Weighted Anderson clusters for a spin-(½, 1) Heisenberg strip with two sites, one triangle and one square per cell

Each cell n ∈ ℤ has spins aₙ and bₙ of lengths ½ and 1 (ħ = 1), and

H = Σₙ [aₙ·bₙ + 1.5 (aₙ·bₙ₊₁ + bₙ·aₙ₊₁) + aₙ·aₙ₊₂].

Bound the ground-state energy per cell, e, by sharing each coupling among its copies in a finite cluster, equally and then optimally.

Gaps come from the printed, rounded bounds.

If the translates of K add up to H, then e is at least K's lowest level. All bounds are verified and rounded outwards. On the consecutive sites a₁, b₁, a₂, b₂, a₃ (written a₁…a₃), equal shares give

K = (1/2) (a₁·b₁ + a₂·b₂) + (3/2) a₁·b₂ + (3/4) (b₁·a₂ + b₂·a₃) + a₁·a₃.

The sectors of K begin at −2.9831 for total spin ½ (6 multiplets), −2.473 for 3/2 (7), −0.969 for 5/2 (4) and 2.25 for 7/2 (1). So e ≥ −2.984.

On b₁…a₄, equal shares give

K = (1/2) (a₂·b₂ + a₃·b₃ + b₁·a₂ + b₂·a₃ + b₃·a₄) + (3/2) a₂·b₃ + a₂·a₄.

The sectors of K begin at −2.474 for total spin ½ (13 multiplets), −2.671 for 3/2 (17), −2.551 for 5/2 (12), −1.363 for 7/2 (5) and 2.25 for 9/2 (1). So e ≥ −2.671.

The lowest multiplet has ⟨a₂·b₂⟩ = −0.49 and ⟨a₃·b₃⟩ = −0.58; ⟨b₁·a₂⟩ = −0.44, ⟨b₂·a₃⟩ = −0.85 and ⟨b₃·a₄⟩ = −0.88. To first order, moving part of a positive coupling to a copy with a higher mean raises the level. Optimizing and rounding gives

K = a₂·b₂ + 1.5 a₂·b₃ + 1.1 b₁·a₂ + 0.4 b₃·a₄ + a₂·a₄.

The sectors of K begin at −2.036 for total spin ½, −2.508 for 3/2, −2.508 for 5/2, −2.460 for 7/2 and 2.25 for 9/2. So e ≥ −2.508. These shares leave a₃ out altogether. This cluster's −2.498 in the table below uses the shares before rounding.

Matrix-product states of bond dimension χ give e ≤ −2.184 (χ = 2), −2.421 (χ = 4), −2.424 (χ = 8) and −2.425 (χ = 16 to 48). For 8 of the 12 clusters tried, picked by their results, the table has the lower bound with equal shares, that level's total spin, and the bound with optimized shares. A gap is the distance to −2.425 as a fraction of |e| ≈ 2.425.

cluster | spins | states | equal shares | total spin | gap | optimized | gap | time
a₁…a₃ | 5 | 72 | −2.984 | ½ | 23% | −2.980 | 23% | 0.02 s
b₁…a₄ | 6 | 216 | −2.671 | 3/2 | 10% | −2.498 | 3.0% | 0.07 s
b₁…b₄ | 7 | 648 | −2.572 | 5/2 | 6.1% | −2.486 | 2.5% | 0.1 s
a₁…b₄ | 8 | 1296 | −2.611 | 2 | 7.7% | −2.460 | 1.4% | 0.3 s
a₁…a₅ | 9 | 2592 | −2.641 | 3/2 | 8.9% | −2.448 | 0.95% | 0.6 s
b₁…b₅ | 9 | 3888 | −2.541 | 3 | 4.8% | −2.457 | 1.3% | 1 s
a₁…b₅ | 10 | 7776 | −2.562 | 5/2 | 5.6% | −2.444 | 0.78% | 5 s
a₁…a₆ | 11 | 15552 | −2.596 | 2 | 7.1% | −2.438 | 0.54% | 6 s

So −2.438 ≤ e ≤ −2.425. The lower bound comes from the row a₁…a₆, by a separate certificate that is not printed. Optimized, b₁…a₄ already beats the −2.541 of nine spins with equal shares. On a₁…a₅ optimizing gains 0.193. With the rest kept equal, reweighting aₙ·bₙ and aₙ·aₙ₊₂ alone recovers 4% of the unrounded gain; aₙ·bₙ₊₁ and bₙ·aₙ₊₁ alone, 48% (separate gains need not add up).

On a₁…a₆, the rounded shares below, listed from left to right, prove e ≥ −2.445. This cluster's −2.438 in the table above uses the shares before rounding. At the optimum, some state of the lowest level gives all copies of a term one mean. The means are uncertified.

term | copies' means at equal shares | new shares | common mean at the optimum | trial state
aₙ·bₙ | −0.61, −0.53, −0.55, −0.55, −0.59 | 0, 0.19, 0.42, 0.38, 0.01 | −0.581 | −0.585
aₙ·bₙ₊₁ | −0.85, −0.69, −0.73, −0.69 | 0.09, 0.34, 0.56, 0.51 | −0.681 | −0.668
bₙ·aₙ₊₁ | −0.70, −0.57, −0.59, −0.82, −0.97 | 0.23, 0.53, 0.56, 0.11, 0.07 | −0.675 | −0.668
aₙ·aₙ₊₂ | 0.16, 0.14, 0.19, 0.21 | 0.26, 0.24, 0.31, 0.19 | 0.176 | 0.164

Periodic rings have the uncertified energies per cell −2.4241 for 5 cells (above [−2.438, −2.425]) and −2.4247 for 6 (above).

With coupling J on aₙ·bₙ and aₙ·aₙ₊₂, the cluster b₁…a₄ has these rounded best shares. The upper bounds use χ ≤ 16.

J | equal-share bound | shares of aₙ·bₙ | bₙ·aₙ₊₁ | e ≥ | e ≤
0.25 | −2.563 | 0.28, −0.03 | 1.38, 0.02, 0.1 | −2.272 | −2.206
0.5 | −2.572 | 0.5, 0 | 1.25, 0, 0.25 | −2.327 | −2.257
1.5 | −3.040 | 1.3, 0.2 | 0.9, 0, 0.6 | −2.805 | −2.676
2 | −3.599 | 1.75, 0.25 | 0.75, 0, 0.75 | −3.223 | −3.004